Quantum bond vibrations in an acyclic C₁₃H₁₅ skeleton

In a Su–Schrieffer–Heeger model without Coulomb terms, 13 π electrons in all, each of spin ½, move on 13 carbon atoms, bonded along 1–2–3–4–5–6–7–8–9–10–11, 4–13, 7–12. The one-electron matrix h has −t on each of the 12 bonds, and each t is the coordinate of its own untruncated oscillator, with the potential (t − 1)²/κ and the quantum ω. In units of an unstrained bond's hopping, κ = 1 and ω = 0.05. Enclose the ground energy E, counted from the free oscillators' zero-point energy.

Bounds are rounded outwards (lower ones down, upper ones up), and both terms of a bond's energy are rounded so as to lower it. The tables' gaps come from the printed numbers.

At t = 1, det(x + h) = x(x¹² − 12x¹⁰ + 53x⁸ − 106x⁶ + 95x⁴ − 32x² + 3). The occupied Hückel levels are −2.090, −1.859, −1.474, −1.193, −0.653, −0.388, 0, the last singly, which before rounding give −15.316. A Lewis structure that doubles 2–3, 4–13, 5–6, 7–12, 8–9, 10–11, at t = 2, gives E ≤ −6·3 = −18.

At any geometry the electrons' energy is at least −tr|X|, with X = h − μ, and tr|X| ≤ tr(A + XA⁻¹X)/2 for every matrix A > 0. That is quadratic in the t's, so H lies above a set of softened harmonic oscillators. For μ = 0 and a diagonal A, each atom adds −A/2. A bond gains −ct², with c the mean of 1/A on its two atoms, and its ground energy is −c/(1 − κc) + (ω/2)(√(1 − κc) − 1).
A = 2.4, as in McClelland's bound, gives E ≥ −13·1.2 − 12(0.7143 + 0.006) = −24.2436. Better, take A = 1.9 on the four atoms with one bond, 2.4 on the seven atoms with two bonds and 2.9 on the two atoms with three bonds:
two bonds of type 1–2: c = 215/456, 1 − κc = 241/456, energy −0.8922 − 0.0069
two bonds of type 1–3: c = 240/551, 1 − κc = 311/551, energy −0.7718 − 0.0063
four bonds of type 2–2: c = 5/12, 1 − κc = 7/12, energy −0.7143 − 0.006
four bonds of type 2–3: c = 265/696, 1 − κc = 431/696, energy −0.6149 − 0.0054
So E ≥ −(4·1.9 + 7·2.4 + 2·2.9)/2 − 2·0.8991 − 2·0.7781 − 4·0.7203 − 4·0.6203 = −23.8168.

From above, relaxing the bonds to t = 1 + κp, with p the bond order, moves the levels to −3.28, −2.96, −2.47, −2.04, −1.38, −0.98, 0, at an elastic cost of 5.530. From the unrounded levels, that determinant gives E ≤ −20.703, and mixing in states with one phonon and one electron–hole pair gives E ≤ −20.726 (20 ms). The tables give upper minus lower bound relative to the upper bound's gain over Hückel, here 5.410. The choice A = |X|, with μ at the Fermi level, makes the inequality exact at one geometry, but here μ lies on the half-filled level, so |X| is singular. The first two rows are worked above, and the last bound is a separate certificate with a full matrix A.
A | E ≥ | gap
a number | −24.2436 | 65%
by number of bonds | −23.8168 | 57%
optimized (0.2 s) | −21.090 | 6.7%

The optimized A leaves frequencies of 0.04, 0.21, 0.52, 0.56, 0.60, 0.64, 0.67, 0.72, 0.76, 0.77, 0.79, 0.80 times ω. Against the determinant it loses 0.387, 68% of that in the potential's minimum and 32% in zero-point energy, while the phonon admixture gains 0.023. Uncertified:
bonds | relaxed t | mean t in the lower bound
1–2 | 1.81 | 1.80
2–3 | 1.55 | 1.54
3–4 | 1.51 | 1.49
4–5 | 1.32 | 1.32
4–13 | 1.78 | 1.77
5–6 | 1.90 | 1.89
6–7, 7–8 | 1.33 | 1.33
7–12 | 1.88 | 1.88
8–9 | 1.89 | 1.88
9–10 | 1.35 | 1.35
10–11 | 1.94 | 1.93

one change | range of relaxed t | E ≥, optimized A | E ≤ | gap
ω = 0.03 | as above | −21.040 | −20.717 | 6.0%
ω = 0.3 | as above | −21.676 | −20.826 | 15%
ω = 0.5 | as above | −22.107 | −20.894 | 22%
ω = 1 | as above | −23.098 | −21.031 | 36%
κ = 0.1 | 1.04 to 1.09 | −15.901 | −15.843 | 11%
κ = 0.2 | 1.08 to 1.18 | −16.467 | −16.374 | 8.8%
κ = 0.3 | 1.12 to 1.27 | −17.033 | −16.908 | 7.9%
κ = 1.2 | 1.36 to 2.13 | −22.278 | −21.839 | 6.7%
κ = 1.5 | 1.42 to 2.43 | −24.081 | −23.523 | 6.8%